Casimir bounds for Fe₁₁ as a triangulated polyhedron with 11 vertices

Sites 1, 4, 5, 6, 7, 10, 11 are Fe²⁺ (s = 2); sites 2, 3, 8, 9 are Fe³⁺ (s = 5/2). H = Σ J Sᵢ·Sⱼ over 27 bonds (model values, cm⁻¹):
J = 50 on 2–3, 8–9
J = 20 on 1–2, 1–3, 2–4, 2–6, 2–7, 3–4, 3–5, 3–6, 5–9, 6–8, 6–9, 7–8, 8–10, 8–11, 9–10, 9–11
J = 6 on 5–6, 6–7
J = 4 on 1–4, 4–5, 4–7, 4–11, 5–11, 7–11, 10–11
Bound E₀, the lowest of its 1.0×10⁸ energies, by splitting H into solvable pieces.

Bounds, including those in the coupled state's steps, are rounded outwards (lower ones down, upper ones up). Gaps, the slack and its shares come from the printed numbers.

If H is a sum of pieces, E₀ is at least the sum of their lowest eigenvalues. S(A) sums the spins on the sites A, so S(A)² = Σ s(s+1) + 2Σ Sᵢ·Sⱼ. Two such spins of sizes a and b, coupled to c (written a ⊗ b → c), have S(A)·S(B) = [c(c+1) − a(a+1) − b(b+1)]/2. Images are under the 4 symmetries generated by (2 3)(5 7)(8 9) and (1 10)(2 8)(3 9)(4 11).

Minimizing each bond, E₀ ≥ −16×20×2×(5/2 + 1) − 7×4×2×(2 + 1) − 2×50×(5/2)×(5/2 + 1) − 2×6×2×(2 + 1) = −3355. That would need S₄·S(1,2,3,5,7,11) = −4×6 − 2×7 = −38, below its minimum −28.

A star is a site with some of its neighbours. A linear program shares the couplings among stars:
  20 S₂·S(1,3,4,6,7) ≥ −20×(5/2)×(21/2 + 1) = −575; likewise S₃·S(1,2,4,5,6), S₈·S(6,7,9,10,11) and S₉·S(5,6,8,10,11)
  2 S₄·S(1,5,7,11) ≥ −2×2×(8 + 1) = −36; likewise S₁₁·S(4,5,7,10)
  2 S₄·S(1,5,7) ≥ −2×2×(6 + 1) = −28; likewise S₁₁·S(5,7,10)
  6 S₆·S(5,7) ≥ −6×2×(4 + 1) = −60
  10 S₂·S₃ ≥ −10×(5/2)×(5/2 + 1) = −87.5; likewise S₈·S₉
Pairs in several pieces get their full J: 2×2 = 4 on 1–4, 4–5, 4–11; 2×20 + 10 = 50 on 2–3 (and pairs equivalent by symmetry). So E₀ ≥ −4×575 − 2×36 − 2×28 − 60 − 2×87.5 = −2663. No weights do better: ⟨Sᵢ·Sⱼ⟩ = −5 on 1–2, 1–4, 2–4, 2–6, 2–7, 5–6; −8.75 on 2–3; −4.5 on 4–5; −4 on 4–11 (and images) obeys all such inequalities at this energy. But it makes S(1,2,3,4)² = 29.5 + 2×(−5×5 − 8.75) = −38, below its minimum 0.

Adding triangles and tetrahedra:
  2 S(1,2,3,4)² ≥ 0; likewise S(8,9,10,11)²
  8 S(1,2,3)² ≥ 0; likewise S(8,9,10)²
  6.5 S(2,3,4)² ≥ 0; likewise S(8,9,11)²
  8.5 S(2,3,6)² ≥ 0; likewise S(6,8,9)²
  1.5 S(2,4,7)² ≥ 1.5×(1/2)×(3/2) = 1.125; likewise S(3,4,5)², S(5,9,11)² and S(7,8,11)²
  1.5 S(2,6,7)² ≥ 1.5×(1/2)×(3/2) = 1.125; likewise S(3,5,6)², S(5,6,9)² and S(6,7,8)²
  0.5 S(4,5,11)² ≥ 0; likewise S(4,7,11)²
  14 S₅·S(3,9) ≥ −14×2×(5 + 1) = −168; likewise S₇·S(2,8)
  2 S₄·S₁₁ ≥ −2×2×(2 + 1) = −12
Pairs in several pieces get their full J: 16 + 4 = 20 on 1–2; 17 + 16 + 13 + 4 = 50 on 2–3; 13 + 4 + 3 = 20 on 2–4; 17 + 3 = 20 on 2–6; 14 + 2×3 = 20 on 2–7; 3 + 1 = 4 on 4–5; 2 + 2×1 = 4 on 4–11; 2×3 = 6 on 5–6 (and pairs equivalent by symmetry). Subtract the squares' s(s+1) terms, 81×6 + 112×8.75 = 1466. So E₀ ≥ 4×1.125 + 4×1.125 − 2×168 − 12 − 1466 = −1805. Bicliques such as S(4,6)·S(2,3,5,7) gain nothing.

S(A)², S(B)² and S(A)·S(B) commute, so mixed pieces are solvable too, bonded or not:
  20 S(2,3)·S(1,4,6) + 25 S(2,3)² + 2 S(1,4,6)² is least at 2 ⊗ 6 → 4: 20×(−14) + 25×6 + 2×42 = −46 [2 images]
  −4 S₆·S(4,5,7,11) + 2 S(4,5,7,11)² is least at 2 ⊗ 2 → 4: −4×4 + 2×6 = −4
  10 S₅·S(3,6,9) ≥ −10×2×(7 + 1) = −160; likewise S₇·S(2,6,8)
  −4 S₁·S₆ ≥ −4×2×2 = −16; likewise S₆·S₁₀
  10 S₂·S₇ ≥ −10×2×(5/2 + 1) = −70; likewise S₃·S₅, S₅·S₉ and S₇·S₈
  −4 S₅·S₇ ≥ −4×2×2 = −16
Pairs in several pieces get their full J: 4 − 4 = 0 on 1–6, 4–6, 5–7; 2×10 = 20 on 2–7; 10 − 4 = 6 on 5–6 (and pairs equivalent by symmetry). Subtract the squares' s(s+1) terms, 100×8.75 + 20×6 = 995. So E₀ ≥ −2×46 − 4 − 2×160 − 2×16 − 4×70 − 16 − 995 = −1739.

Any state's mean energy bounds E₀ from above. A collinear state with 2, 4, 5, 8, 10 down frustrates 1–3, 2–4, 3–6, 4–5, 6–7, 6–9, 7–11, 8–10, 9–11 and gives −2×312.5 − 10×100 − 24 − 5×16 + 2×16 + 24 + 6×100 = −1073. In a coupled state Sᵢ acts as gᵢS(A) (projection theorem), with g = 1 at first. Joining A to B adds the energy K times the product S(A)·S(B), where K = Σ J gᵢgⱼ over the bonds between them:
  Align S(1,4,6,10,11) to 10: g = 1/5, inner bonds 3×4×4 = 48.
  Align S(2,8) to 5: g = 1/2.
  Align S(3,7,9) to 7: g = 2/7 for s = 2 and 5/14 for s = 5/2.
  S(3,7,9) with S₅, 7 ⊗ 2 → 5: product (30 − 56 − 6)/2 = −16, K = 2×20×(5/14) = 100/7, energy −1600/7; g scales by (56 − 16)/30 = 4/3 and −1/3.
  S(2,8) with S(3,5,7,9), 5 ⊗ 5 → 4: product (20 − 30 − 30)/2 = −20, K = 2×50×(10/21)×(1/2) + 2×20×(8/21)×(1/2) = 220/7, energy −4400/7; g scales by 1/2 and 1/2.
  S(1,4,6,10,11) with S(2,3,5,7,8,9), 10 ⊗ 4 → 6: product (42 − 110 − 20)/2 = −44, K = 6×20×(1/5)×(1/4) + 6×20×(1/5)×(5/21) + 2×4×(−1/6)×(1/5) + 2×4×(4/21)×(1/5) + 6×(−1/6)×(1/5) + 6×(4/21)×(1/5) = 1237/105, energy < −518.36.
So E₀ ≤ 48 − 1600/7 − 4400/7 − 518.36 < −1327.5, with S = 6.

method | certified E₀ | relative gap to −1431.1
27 bonds | ≥ −3355.0 | 134%
+ 335 stars | ≥ −2663.0 | 86%
+ 22 triangles and tetrahedra | ≥ −1805.0 | 26%
+ 60 bicliques | ≥ −1805.0 | 26%
12 pieces as above | ≥ −1739.0 | 22%
best mixed pieces found on pairs, ≤ 6 connected sites, stars or bicliques (0.3 s) | ≥ −1559.0 | 8.9%
SDP, ⟨O†O⟩ ≥ 0 for O linear in the spins (20 moments, <0.1 s) | ≥ −1757.2 | 23%
SDP, O quadratic (456 moments, 0.4 s) | ≥ −1458.4 | 1.9%
collinear | ≤ −1073.0 | 25%
coupled | ≤ −1327.5 | 7.2%
matrix-product state (80 multiplets kept, S = 6, 5 s) | ≤ −1431.1 | 0

Uncertified ⟨Sᵢ·Sⱼ⟩, averaged over images, in the matrix-product state (coupled state in brackets): −2.47 (−2.15) on 1–2, 3.98 (4.00) on 1–4, −4.86 (−4.76) on 2–3, −2.49 (−2.15) on 2–4, −2.36 (−2.15) on 2–6, −5.16 (−4.76) on 2–7, 0.25 (−0.10) on 4–5, 3.51 (4.00) on 4–11, 0.28 (−0.10) on 5–6. The last split's slack, −1431.1 + 1739 = 307.9, divides among its pieces by how far their means in that state (from unrounded correlations) exceed their minima:
piece | mean | minimum | share with images
10 S₅·S(3,6,9) | −100.3 | −160 | 39%
10 S₂·S₇ | −51.6 | −70 | 24%
20 S(2,3)·S(1,4,6) + 25 S(2,3)² + 2 S(1,4,6)² | −15.6 | −46 | 20%
−4 S₅·S₇ | 16 | −16 | 10%
−4 S₆·S(4,5,7,11) + 2 S(4,5,7,11)² | 17 | −4 | 7%
−4 S₁·S₆ | −15.5 | −16 | <0.5%